A wire network of eight cells at flux 1/10 per square

· 1 2 · ·
3 1 1 4 5
3 1 6 7 8

Equal digits mark the unit squares of one cell, and thin wires follow the cells' outlines. With f = 1/10 flux quanta per square, bound the lowest eigenvalue λ of (−i d/ds − a)², where a is the vector potential along a wire and junctions are Kirchhoff. In a superconductor, λ sets the Little–Parks shift of Tc.

Bounds are rounded outwards (lower ones down, upper ones up). Percentages come from the printed bounds.

From the picture's lower left corner, the junctions are at A(2, 3), B(1, 2), C(3, 2), D(4, 2), E(3, 1), F(4, 1), G(5, 1), H(1, 0), I(2, 0), J(3, 0), K(4, 0). A ring of length P whose flux is δ from an integer costs at least (2πδ/P)². Share out each wire's kinetic energy among rings:

cells enclosed | wires | P | flux | level | share | share×level ≥
2 | AC AC′ | 4 | 1/10 | π²/400 | 2/3 | 0.0164
3 | BH BH′ | 6 | 1/5 | π²/225 | 2/3 | 0.0292
5 | DF DG FG | 4 | 1/10 | π²/400 | 1/3 | 0.0082
7 | EF EJ FK JK | 4 | 1/10 | π²/400 | 1/6 | 0.0041
8 | FG FK GK | 4 | 1/10 | π²/400 | 1/6 | 0.0041
1, 2 | AB AC BH CE EI HI | 10 | 1/2 | π²/100 | 1/6 | 0.0164
1, 6 | AB AC′ BH CE EJ HI IJ | 10 | 1/2 | π²/100 | 1/6 | 0.0164
4, 5 | CD CE DG EF FG | 6 | 1/5 | π²/225 | 1/6 | 0.0073
5, 8 | DF DG FK GK | 6 | 1/5 | π²/225 | 1/3 | 0.0146
6, 7 | EF EI FK IJ JK | 6 | 1/5 | π²/225 | 1/3 | 0.0146
7, 8 | EF EJ FG GK JK | 6 | 1/5 | π²/225 | 1/6 | 0.0073
1, 2, 3 | AB AC BH′ CE EI HI | 12 | 7/10 | π²/400 | 1/6 | 0.0041
1, 3, 4 | AB AC′ BH′ CD DF EF EI HI | 14 | 7/10 | 9π²/4900 | 1/6 | 0.0030
4, 5, 7, 8 | CD CE DG EJ GK JK | 8 | 2/5 | π²/100 | 1/6 | 0.0164
4, 6, 7, 8 | CD CE DF EI FG GK IJ JK | 10 | 2/5 | 4π²/625 | 1/6 | 0.0105

No wire's shares may exceed 1 in all, and each wire collects share×level from every ring through it. The phase θ is for later.

wire | cells beside it | ℓ | θ = 2πf∫x dy | share used | cost per probability
AB | 1 | 2 | −π/5 | 2/3 | 0.0164 + 0.0164 + 0.0041 + 0.0030 = 0.0399
AC | 2 | 2 | −3π/5 | 1 | 0.0164 + 0.0164 + 0.0041 = 0.0369
AC′ | 1, 2 | 2 | −2π/5 | 1 | 0.0164 + 0.0164 + 0.0030 = 0.0358
BH | 1, 3 | 2 | −2π/5 | 1 | 0.0292 + 0.0164 + 0.0164 = 0.0620
BH′ | 3 | 4 | 0 | 1 | 0.0292 + 0.0041 + 0.0030 = 0.0363
CD | 4 | 1 | 0 | 2/3 | 0.0073 + 0.0030 + 0.0164 + 0.0105 = 0.0372
CE | 1, 4 | 1 | −3π/5 | 1 | 0.0164 + 0.0164 + 0.0073 + 0.0041 + 0.0164 + 0.0105 = 0.0711
DF | 4, 5 | 1 | −4π/5 | 1 | 0.0082 + 0.0146 + 0.0030 + 0.0105 = 0.0363
DG | 5 | 2 | −π | 1 | 0.0082 + 0.0073 + 0.0146 + 0.0164 = 0.0465
EF | 4, 7 | 1 | 0 | 1 | 0.0041 + 0.0073 + 0.0146 + 0.0073 + 0.0030 = 0.0363
EI | 1, 6 | 2 | −2π/5 | 1 | 0.0164 + 0.0146 + 0.0041 + 0.0030 + 0.0105 = 0.0486
EJ | 6, 7 | 1 | −3π/5 | 2/3 | 0.0041 + 0.0164 + 0.0073 + 0.0164 = 0.0442
FG | 5, 8 | 1 | 0 | 1 | 0.0082 + 0.0041 + 0.0073 + 0.0073 + 0.0105 = 0.0374
FK | 7, 8 | 1 | −4π/5 | 1 | 0.0041 + 0.0041 + 0.0146 + 0.0146 = 0.0374
GK | 8 | 2 | −π | 1 | 0.0041 + 0.0146 + 0.0073 + 0.0164 + 0.0105 = 0.0529
HI | 1 | 1 | 0 | 2/3 | 0.0164 + 0.0164 + 0.0041 + 0.0030 = 0.0399
IJ | 6 | 1 | 0 | 2/3 | 0.0164 + 0.0146 + 0.0105 = 0.0415
JK | 7 | 1 | 0 | 1 | 0.0041 + 0.0146 + 0.0073 + 0.0164 + 0.0105 = 0.0529

The cheapest wire bounds the whole, so λ ≥ 0.0358, set by AC′. From above, London's trial state has constant modulus. If its phase winds (1, 0, 0, 0, 0, 0, 0, 0) times around the cells, its loop currents 2πj obey Kirchhoff's equations, with lengths as resistances and winding − flux as the source:

10j₁ − 2j₂ − 2j₃ − j₄ − 2j₆ = 1 − 2/5
−2j₁ + 4j₂ = −1/10
−2j₁ + 6j₃ = −1/5
−j₁ + 4j₄ − j₅ − j₇ = −1/10
−j₄ + 4j₅ − j₈ = −1/10
−2j₁ + 4j₆ − j₇ = −1/10
−j₄ − j₆ + 4j₇ − j₈ = −1/10
−j₅ − j₇ + 4j₈ = −1/10

Thus j ≈ (0.0508, 0.0004, −0.0164, −0.0362, −0.0463, −0.0119, −0.0492, −0.0489), and Σj×(right side) ≈ 0.05297. Times 4π², over the total length 28, this gives λ ≤ 0.07469. The windings (0, 0, 0, 0, 0, 0, 0, 0) give the next-lowest value, 0.1367.

Solving on each wire gives an exact count. The levels below k² number Σ⌊kℓ/π⌋ plus the negative pivots of the Hermitian matrix with diagonal Σ cot kℓ and off-diagonals −Σexp(iθ)/sin kℓ.

Here every kℓ is below π, so only the pivots count.

k | pivots, A to K | count
0.2686 | 5.04, 3.14, 7.22, 6.98, 10.1, 10.3, 4.17, 3.38, 4.78, 5.13, 0.0019 | 0
0.2687 | 5.03, 3.14, 7.21, 6.97, 10.1, 10.3, 4.17, 3.38, 4.78, 5.12, −0.0036 | 1

The count gives 0.072145 ≤ λ ≤ 0.072200. The rings reach 50% of that upper bound, and London's exceeds it by 3.4%.

The three methods at this and other fields:

flux f | rings' bound, best shares | λ | London's bound | windings
1/16 | 0.0280 | 0.0501 to 0.0502 | 0.0534 | (0, 0, 0, 0, 0, 0, 0, 0)
1/10 | 0.0380 | 0.072145 to 0.072200 | 0.0747 | (1, 0, 0, 0, 0, 0, 0, 0)
1/8 | 0.0438 | 0.0804 to 0.0805 | 0.0848 | (1, 0, 0, 0, 0, 0, 0, 0)
3/16 | 0.0570 | 0.143 to 0.144 | 0.185 | (1, 0, 0, 0, 0, 0, 0, 0)
1/4 | 0.0842 | 0.205 to 0.206 | 0.319 | (1, 0, 1, 0, 0, 0, 1, 0)
3/8 | 0.0562 | 0.141 to 0.142 | 0.376 | (2, 0, 1, 0, 0, 0, 1, 0)
1/2 | 0.0398 | 0.0954 to 0.0955 | 0.391 | (2, 0, 1, 1, 0, 1, 0, 1)